A dilute two-dimensional Bose gas with one repulsive step

Spinless bosons fill the plane, with ħ = mass = 1 and a pair potential v(r) that is 9 up to r = 1 and 0 beyond. We bound the ground-state energy per particle, e, in the thermodynamic limit, at the densities n = 0.00005, n = 5×10⁻⁷, n = 10⁻²⁵ and n = 10⁻⁶⁰.

Bounds on e are rounded outwards (lower ones down, upper ones up), and the gaps between them come from the printed numbers. Each k² is rounded down.

Solve ∇²f = vf outwards, with I₀(κr) and K₀(κr), κ = √v: κ = 3 gives f′/f = 2.430 at r = 1. Matching ln(r/a) gives the scattering length a = exp(−1/2.430) = 0.6626. Energies marked * are in units of the dilute limit, 2πn/|ln na²|.

Dyson's lemma. If −∇²f + vf = k²f has f > 0 and f′ ≥ 0 up to R, then integrating along rays in the other particles' Voronoi cells gives H ≥ k²X/2, where X counts the particles with a neighbour within R. The others form a packing, so their share is at most 2/(√3 nR²) (Thue), and e ≥ k²(1 − share)/2.

From above, take such an f with f′(b) just above 0, scaled to 1 from b on. Its product over pairs has e = (n/2)∫g(v − ½∇²ln f) (Jackson–Feenberg). The bracket is nonnegative, and as f ≤ 1 the pair distribution obeys g ≤ f²/(1 − h)², with h = n∫(1 − f²). So e ≤ e₂/(1 − h)², where e₂ = (n/2)∫(f′² + vf²).

Quantity | n = 0.00005 | n = 5×10⁻⁷ | n = 10⁻²⁵ | n = 10⁻⁶⁰
na² | 0.0000220 | 2.20×10⁻⁷ | 4.39×10⁻²⁶ | 4.39×10⁻⁶¹
R | 220 | 2100 | 4.7×10¹² | 1.5×10³⁰
k² | 0.00000812 | 6.18×10⁻⁸ | 3.13×10⁻²⁷ | 1.28×10⁻⁶²
packed share | 0.4771 | 0.5237 | 0.5227 | 0.513
e* ≥ | 0.0724 | 0.0718 | 0.0694 | 0.0689
b | 60 | 600 | 1.5×10¹² | 4×10²⁹
h | 0.06534 | 0.04280 | 0.01256 | 0.00368
e₂* | 1.24981 | 1.16485 | 1.03508 | 1.0170
e* ≤ | 1.4307 | 1.2714 | 1.0616 | 1.0246

Cells (Lieb–Yngvason). In Neumann cells of side ℓ, keep a share η of the kinetic energy, with gap Δ = ηπ²/(2ℓ²), and turn the rest into UX, with U = (1 − η)k²/2. In the constant state |0⟩ of p particles, let q be the chance that a pair is within R, and q₀ ≤ 1 its value without walls. Then ⟨X⟩ ≥ x = p(q/q₀)(1 − (1 − q₀)^(p−1)), and counting pairs gives ⟨X²⟩/⟨X⟩ ≤ w = min(p, p(p − 1)q[2 + (p − 2)(4q₀ + (p − 3)q)]/x). Since X ≥ X|0⟩⟨0|X/⟨X⟩, the cell's energy Eₚ is at least the smaller root of E² − (Δ + Uw)E + ΔUx, and E₁ = 0. If Eₚ ≥ μp − c up to a p at which Eₚ ≥ μp, superadditivity extends that to all p, and e ≥ μ − c/(nℓ²). The tables show a few p, and their x, w and Eₚ* use unrounded inputs.

n = 0.00005: ℓ = 200, R = 65, k² = 0.000122 and η = 0.63 give Δ* = 2.65, U* = 0.771 and q = 0.2459. Take μ* = 0.2253.
p | 2 | 3 | 5
x | 0.4917 | 1.230 | 2.966
w | 2.000 | 3.000 | 5.000
Eₚ* | 0.2552 | 0.5728 | 1.128
Eₚ* − μ*p | −0.1954 | −0.1031 | 0.0015
The worst of all p ≤ 5 is p = 1, so e* ≥ 0.2253 − 0.2253/2, which certifies 0.112.

n = 5×10⁻⁷: ℓ = 2100, R = 640, k² = 7.94×10⁻⁷ and η = 0.6 give Δ* = 3.28, U* = 0.775 and q = 0.2206. Take μ* = 0.2440.
p | 2 | 4 | 6
x | 0.4412 | 1.950 | 3.728
w | 2.000 | 4.000 | 6.000
Eₚ* | 0.2445 | 0.9050 | 1.465
Eₚ* − μ*p | −0.2435 | −0.071 | 0.001
The worst of all p ≤ 6 is p = 1, so e* ≥ 0.2440 − 0.244/2.205, which certifies 0.133.

n = 10⁻²⁵: ℓ = 4.5×10¹², R = 1.5×10¹², k² = 3.2×10⁻²⁶ and η = 0.28 give Δ* = 6.34, U* = 1.07 and q = 0.2565. Take μ* = 0.4330.
p | 2 | 4 | 6
x | 0.5129 | 2.128 | 3.893
w | 2.000 | 4.000 | 6.000
Eₚ* | 0.4326 | 1.601 | 2.600
Eₚ* − μ*p | −0.4334 | −0.131 | 0.002
The worst of all p ≤ 6 is p = 2, so e* ≥ 0.4330 − 0.4334/2.025, which certifies 0.218.

n = 10⁻⁶⁰: ℓ = 1.6×10³⁰, R = 4.2×10²⁹, k² = 1.67×10⁻⁶¹ and η = 0.29 give Δ* = 12.4, U* = 1.31 and q = 0.1706. Take μ* = 0.5773.
p | 2 | 6 | 9
x | 0.3412 | 3.332 | 6.086
w | 2.000 | 6.000 | 9.000
Eₚ* | 0.3787 | 3.166 | 5.204
Eₚ* − μ*p | −0.7759 | −0.2978 | 0.0083
The worst of all p ≤ 9 is p = 2, so e* ≥ 0.5773 − 0.7759/2.56, which certifies 0.274.

Result | n = 0.00005 | n = 5×10⁻⁷ | n = 10⁻²⁵ | n = 10⁻⁶⁰
e* ≥, cells reoptimized for Temple's Ux(Δ − Uw)/(Δ − Ux) | 0.0810 | 0.0878 | 0.193 | 0.243
best gap/upper bound | 92% | 90% | 79% | 73%